Quantum Max Cut on a graph with 8 vertices and 15 edges

On 8 qubits, hᵢⱼ = (1 − SWAPᵢⱼ)/2 projects on a singlet. Bound the top eigenvalue λ of Σ hᵢⱼ over the 15 edges 1–2, 1–6, 2–3, 2–7, 2–8, 3–4, 3–6, 4–5, 4–6, 4–8, 5–6, 5–7, 6–7, 6–8, 7–8.

Bounds are rounded outwards (lower ones down, upper ones up). Percentages come from the printed bounds, and the share of λ that the matching achieves is rounded down.

Any state's score bounds λ from below. A maximum cut, {1,3,5,7,8} | {2,4,6}, misses 4–6, 5–7, 7–8, and scores 12/2 as a product state. Singlets on the matching 1–2, 3–6, 4–5, 7–8 leave 1/4 on the other edges, and score 4 + 11/4 = 6.75.

From above, a star of d edges has Σh ≤ (d+1)/2, so the positive parts of 2⟨h⟩ − 1 form a fractional matching. Its dual, yᵢ + yⱼ ≥ 1 with y = 1/2 on every vertex, gives λ ≤ (15 + 4)/2 = 9.5.

Squares of Hermitian operators are nonnegative, and expand by h² = h and {hᵢⱼ, hᵢₖ} = (hᵢⱼ + hᵢₖ − hⱼₖ)/2.
  (7 − 4h₁₂ − 5h₁₆)² = 49 − 30h₁₂ − 35h₁₆ − 10h₂₆, weight 11
  (4 − 2(h₁₂ + h₂₃) − (h₂₇ + h₂₈))² = 16 − 8(h₁₂ + h₂₃) − 4.5(h₂₇ + h₂₈) − 2h₁₃ − (h₁₇ + h₁₈ + h₃₇ + h₃₈) − 0.5h₇₈, weight 80
  (2 − (h₂₃ + h₃₄ + h₃₆))² = 4 − 2(h₂₃ + h₃₄ + h₃₆) − 0.5(h₂₄ + h₂₆ + h₄₆), weight 165
  (7 − 3(h₃₄ + h₄₅ + h₄₆) − 4h₄₈)² = 49 − 18(h₃₄ + h₄₅ + h₄₆) − 22h₄₈ − 4.5(h₃₅ + h₃₆ + h₅₆) − 6(h₃₈ + h₅₈ + h₆₈), weight 34
  (5 − 3(h₄₅ + h₅₇) − 2h₅₆)² = 25 − 13.5(h₄₅ + h₅₇) − 10h₅₆ − 3(h₄₆ + h₆₇) − 4.5h₄₇, weight 26
  (10 − 5h₁₆ − 4(h₃₆ + h₆₈) − (h₄₆ + h₅₆) − 2h₆₇)² ≤ 100 − 45h₁₆ − 38(h₃₆ + h₆₈) − 11(h₄₆ + h₅₆) − 21h₆₇ − 2(h₃₄ + h₄₈) − 0.5h₄₅ − h₅₇ − 4h₇₈ (non-edges dropped), weight 13
  (7 − 2h₂₇ − 4(h₅₇ + h₇₈) − 3h₆₇)² = 49 − 13h₂₇ − 22(h₅₇ + h₇₈) − 18h₆₇ − 4(h₂₅ + h₂₈) − 3h₂₆ − 6(h₅₆ + h₆₈) − 8h₅₈, weight 12
  (6 − 2h₂₈ − 3(h₄₈ + h₆₈ + h₇₈))² = 36 − 11h₂₈ − 15(h₄₈ + h₆₈ + h₇₈) − 3(h₂₄ + h₂₆ + h₂₇) − 4.5(h₄₆ + h₄₇ + h₆₇), weight 13
  (3 − 2(h₂₇ + h₂₈ + h₇₈))² = 9 − 6(h₂₇ + h₂₈ + h₇₈), weight 70
  (3 − 2(h₅₆ + h₅₇ + h₆₇))² = 9 − 6(h₅₆ + h₅₇ + h₆₇), weight 57
The weighted sum is ≥ 0, with constant 11×49 + 80×16 + 165×4 + 34×49 + 26×25 + 13×100 + 12×49 + 13×36 + 70×9 + 57×9 = 8294. Dropping non-edges, each coefficient of −h should reach 970:
  1–2: 11×30 + 80×8 = 970
  1–6: 11×35 + 13×45 = 970
  2–3: 80×8 + 165×2 = 970
  2–7: 80×4.5 + 12×13 + 13×3 + 70×6 = 975
  2–8: 80×4.5 + 12×4 + 13×11 + 70×6 = 971
  3–4: 165×2 + 34×18 + 13×2 = 968, short by 2
  3–6: 165×2 + 34×4.5 + 13×38 = 977
  4–5: 34×18 + 26×13.5 + 13×0.5 = 969.5, short by 0.5
  4–6: 165×0.5 + 34×18 + 26×3 + 13×11 + 13×4.5 = 974
  4–8: 34×22 + 13×2 + 13×15 = 969, short by 1
  5–6: 34×4.5 + 26×10 + 13×11 + 12×6 + 57×6 = 970
  5–7: 26×13.5 + 13×1 + 12×22 + 57×6 = 970
  6–7: 26×3 + 13×21 + 12×18 + 13×4.5 + 57×6 = 967.5, short by 2.5
  6–8: 34×6 + 13×38 + 12×6 + 13×15 = 965, short by 5
  7–8: 80×0.5 + 13×4 + 12×22 + 13×15 + 70×6 = 971
Since h ≤ 1, λ ≤ (8294 + 11)/970 < 8.5619.

Diagonalization certifies 7.99230 ≤ λ ≤ 7.99231. Measured from the lower end, the stars are 19% off and these squares 7.1%. At level k of a hierarchy, a semidefinite program finds the best sum of squares of degree-k polynomials in Paulis or swaps:
  Pauli level 1 (28 moments): λ ≤ 11.1040, 39% off
  swap level 1 (238 moments): λ ≤ 8.0231, 0.39% off
  Pauli level 2 (238 moments): λ ≤ 7.9963, 0.050% off
  swap level 1 plus products of two edges (647 moments, 0.8 s): λ ≤ 7.99231, <0.001% off

Uncertified ⟨h⟩ at swap level 1 (in brackets, the top eigenstate): 0.72 (0.74) on 1–2, 0.73 (0.75) on 1–6, 0.67 (0.67) on 2–3, 0.29 (0.21) on 2–7, 0.49 (0.49) on 2–8, 0.60 (0.61) on 3–4, 0.63 (0.66) on 3–6, 0.63 (0.61) on 4–5, 0.10 (0.07) on 4–6, 0.71 (0.70) on 4–8, 0.37 (0.36) on 5–6, 0.78 (0.84) on 5–7, 0.26 (0.17) on 6–7, 0.46 (0.48) on 6–8, 0.58 (0.63) on 7–8. The relaxation puts 7.528 on the 21 pairs within {2…8}, where a total spin ≥ 1/2 allows (7 − 1)(7 + 3)/8 = 7.5. That constraint alone gives 8.0208, closing 7% of the gap.

Total spin 4 scores 0. For each lower total spin S, the top eigenvalue, and its bound from swap level 1 with ⟨hS²⟩ = S(S+1)⟨h⟩ imposed:
  S = 3, irrep [7,1], dimension 8 − 1 = 7: 3.665; bound 3.666
  S = 2, irrep [6,2], dimension 28 − 8 = 20: 6.086; bound 6.103
  S = 1, irrep [5,3], dimension 56 − 28 = 28: 7.601; bound 7.625
  S = 0, irrep [4,4], dimension 70 − 56 = 14: 7.992; bound 8.001
Only S = 0 has a bound reaching λ.

By the printed squares alone, the matching achieves 6.75/8.5619 ≥ 78.8% of λ.